Weighted clusters for the spin-1 Heisenberg model with single-ion anisotropy on a 1/3-depleted body-centred cubic lattice, J = (0.2, 0.4, 1), Δ = 1, D = −0.5

Spins 1 sit on an infinite body-centred cubic lattice with 1/3 of its sites removed. Its 3D cell has four sites (A1, A2, B1, B2), and A2(−1,0,0) is A2 shifted by (−1,0,0) cells. Each cell's ten bonds form three symmetry classes:
class 1, J₁ = 0.2: A1–A2, A1–A2(−1,0,0), A1–A2(0,1,0), A1–A2(−1,1,0) (making sheets)
class 2, J₂ = 0.4: A1–B1, A1–B1(−1,0,0), A2–B2(0,0,1), A2–B2(1,0,1) (making chains)
class 3, J₃ = 1: B1–B2, B1–B2(1,0,0) (making chains)
H = Σ J (SˣᵢSˣⱼ + SʸᵢSʸⱼ + Δ SᶻᵢSᶻⱼ) + D Σ (Sᶻᵢ)² counts each bond once, with Δ = 1, D = −0.5 and ħ = 1. Bound the ground-state energy per site, e.

Bounds are rounded outwards (lower ones down, upper ones up). Unless stated otherwise, gaps and percentages come from the printed numbers.

Let t₁, t₂, t₃ be the means of ⟨SˣSˣ + SʸSʸ⟩ over each class, z₁, z₂, z₃ those of ⟨SᶻSᶻ⟩ over each class and q(A), q(B) those of ⟨(Sᶻ)²⟩ over each letter's sites. Then e = 0.2 t₁ + 0.4 t₂ + 0.5 t₃ + 0.2 z₁ + 0.4 z₂ + 0.5 z₃ − 0.25 q(A) − 0.25 q(B). One bond splits by its total Sᶻ, with levels −0.4, 0.2, −0.2, −0.2, 0.2, 0.2 in class 1; −0.8, 0.4, −0.4, −0.4, 0.4, 0.4 in class 2; −2, 1, −1, −1, 1, 1 in class 3. (Sᶻ)² is 0 or 1. Term by term, e ≥ −0.4 − 0.8 − (1/2) × 2 − 0.5 = −2.7000.

Any state bounds e from above. These repeat a unit along the given cell vectors, perhaps with commuting or disjoint gates on top, so that interval arithmetic can evaluate them on the infinite lattice.
optimized unit | repeated by | e ≤
four unentangled spins | (1,0,0) (0,1,0) (0,0,1) | −1.6 + 10⁻⁶
one 10-site and one 2-site cluster | (3,0,0) (0,1,0) (0,0,1) | −1.7007
one 10-site and one 2-site cluster joined by three 3-site gates | (3,0,0) (1,0,1) (0,1,0) | −1.7269

For Anderson's cluster bound, spread one cell's total couplings, 0.8 for t₁, 1.6 for t₂, 2 for t₃, 0.8 for z₁, 1.6 for z₂, 2 for z₃, −1 for q(A) and −1 for q(B), over the matching terms in a cluster, to make an operator W. Averaged over its symmetry copies, ⟨W⟩ = 4e in the ground state, so e ≥ λ/4 for its lowest eigenvalue λ. The weights can be tuned, and other terms added with weights that cancel over equivalent places, since neither changes that average. These are four of 21 clusters tried with tuned weights, each the best trade-off of bound and simplicity in its size range, except III, picked as a weaker contrast:
I, a square with two of its 13 neighbours: A1, A2, A1(1,0,0), B1, B2, B2(1,0,0)
II, B1 with its four neighbours and two further sites: B1, A1, A1(1,0,0), B2, B2(1,0,0), A2, A2(0,1,0)
III, a class-2 bond with five of its eight neighbours: A1, B1, B1(−1,0,0), B2, B2(1,0,0), A2(−1,0,0), A2(−1,1,0)
IV, B1 with its four neighbours and four further sites: B1, A1, A1(1,0,0), B2, B2(1,0,0), A2, A2(0,1,0), B1(1,0,0), B1(−1,0,0)

The table has certified lower bounds on e, with the number of free weights in brackets. The gap is from a row's best bound to the best trial state's energy, relative to 1.3936, that state's depth below the infinite-temperature energy −1/3.
cluster | sites | bonds by class | equal weights | tuned weights | added pair terms | added three-site terms | gap | seconds
I | 6 | 2+2+2 | −1.8361 | −1.8028 (2) | none free | none free | 5.4% | 0.5
II | 7 | 4+2+2 | −1.8202 | −1.7895 (2) | none free | none free | 4.5% | 1
III | 7 | 2+2+3 | −1.8558 | −1.8093 (10) | −1.8066 (16) | −1.8060 (41) | 5.7% | 4
IV | 9 | 4+4+4 | −1.8284 | −1.7741 (7) | −1.7692 (12) | not run | 3.0% | 11
On IV, tuned weights close 53% of the gap from −1.8284 and added pair terms 4.8%.

Number the sites of IV from 1 to 9. Each row's terms share its weight evenly.
for | terms | equal weight | mean in a ground state of that W | tuned weight
t₁ | 2–6, 2–7, 3–6, 3–7 | 0.8 | −0.308 | 0.8
t₂ | 1–2, 1–3 | 0.8 | −0.406 | 1.22
t₂ | 2–9, 3–8 | 0.8 | −0.503 | 0.38
t₃ | 1–4, 1–5 | 1 | −0.501 | 1.76
t₃ | 4–9, 5–8 | 1 | −0.684 | 0.24
z₁ | 2–6, 2–7, 3–6, 3–7 | 0.8 | −0.836 | 0.8
z₂ | 1–2, 1–3 | 0.8 | −0.737 | 1.75
z₂ | 2–9, 3–8 | 0.8 | −0.767 | −0.15
z₃ | 1–4, 1–5 | 1 | −0.726 | 1.76
z₃ | 4–9, 5–8 | 1 | −0.792 | 0.24
q(A) | 2, 3 | −0.5 | 0.879 | −1.33
q(A) | 6, 7 | −0.5 | 0.954 | 0.33
q(B) | 1 | −0.2 | 0.845 | −1.12
q(B) | 4, 5 | −0.4 | 0.849 | 0.19
q(B) | 8, 9 | −0.4 | 0.851 | −0.07
Equal weights let t₃ be −0.684 on 4–9 but −0.501 on the equivalent 1–4. Tuning gives these two terms the weights 0.12 and 0.88, and both means become −0.494 in a mixture of the tuned W's lowest states. For total Sᶻ = 0, 1, 2, 3, 4, W's lowest levels are −7.0964, −7.0963, −6.9705, −6.8633, −6.6719, and no other sector goes below the least of them. With these rounded weights, interval Cholesky factorization proves W ≥ −7.0964, so e ≥ −1.7741.

That optimum still tells apart operators that the lattice makes equivalent. Added terms equalize the sets (a) and (b) in turn, each the best of up to four tried, using two of the five further free weights.
set | added terms | mean just before its turn | weight
(a) | Sᶻ₁Sᶻ₈, Sᶻ₁Sᶻ₉ | 0.716 | −0.687
(a) | Sᶻ₄Sᶻ₅ | 0.747 | 0.687
(b) | SˣSˣ + SʸSʸ on 1–8, 1–9 | 0.221 | −0.465
(b) | SˣSˣ + SʸSʸ on 4–5 | 0.256 | 0.465
The 15 earlier weights are now 0.8, 1.262, 0.338, 1.953, 0.047, 0.8, 2.02, −0.42, 2.049, −0.049, −1.292, 0.292, −0.927, −0.036, −0.037. With this rounding, W ≥ −7.0772, so e ≥ −1.7693, a gain of 0.0048. With unrounded weights, the two steps bring 32% and 68% of the gain. The table's −1.7692 comes from a separate certificate, with all twelve free weights tuned to seven decimals.

The best lower bound is the table's entry for IV with added pair terms, whose certificate isn't printed. So −1.7692 ≤ e ≤ −1.7269, which is 0.1269 to 0.1692 below the unentangled state's −1.6.
uncertified mean | optimum of cluster IV | best trial state | difference × coefficient in e
t₁ | −0.3620 | −0.0249 | 0.0674
t₂ | −0.3192 | −0.1681 | 0.0604
t₃ | −0.4857 | −0.3884 | 0.0487
z₁ | −0.8490 | −0.9649 | −0.0232
z₂ | −0.7887 | −0.8995 | −0.0443
z₃ | −0.7875 | −0.8653 | −0.0389
q(A) | 0.9137 | 0.9824 | −0.0172
q(B) | 0.8749 | 0.9180 | −0.0108
The last column adds up to 0.0421, which differs from cluster IV's gap of 0.0423 owing to rounding.

Retuning cluster II, without added terms, at other values of D gives these bounds, beside some of its uncertified means:
D | e ≥ | q(A) | q(B)
−1.1 | −2.3423 | 0.97 | 0.92
−0.9 | −2.1546 | 0.96 | 0.91
−0.7 | −1.9698 | 0.94 | 0.89
−0.3 | −1.6170 | 0.85 | 0.81
−0.1 | −1.4590 | 0.75 | 0.73
0.3 | −1.2200 | 0.49 | 0.52
Used as a trial state at another D, the original ground state has energy e + (0.5 q(A) + 0.5 q(B))(D + 0.5), which can't be below that row's bound. Since e ≤ −1.7269, D = −0.1 gives 0.5 q(A) + 0.5 q(B) ≥ (−1.4590 + 1.7269)/0.4 ≥ 0.669.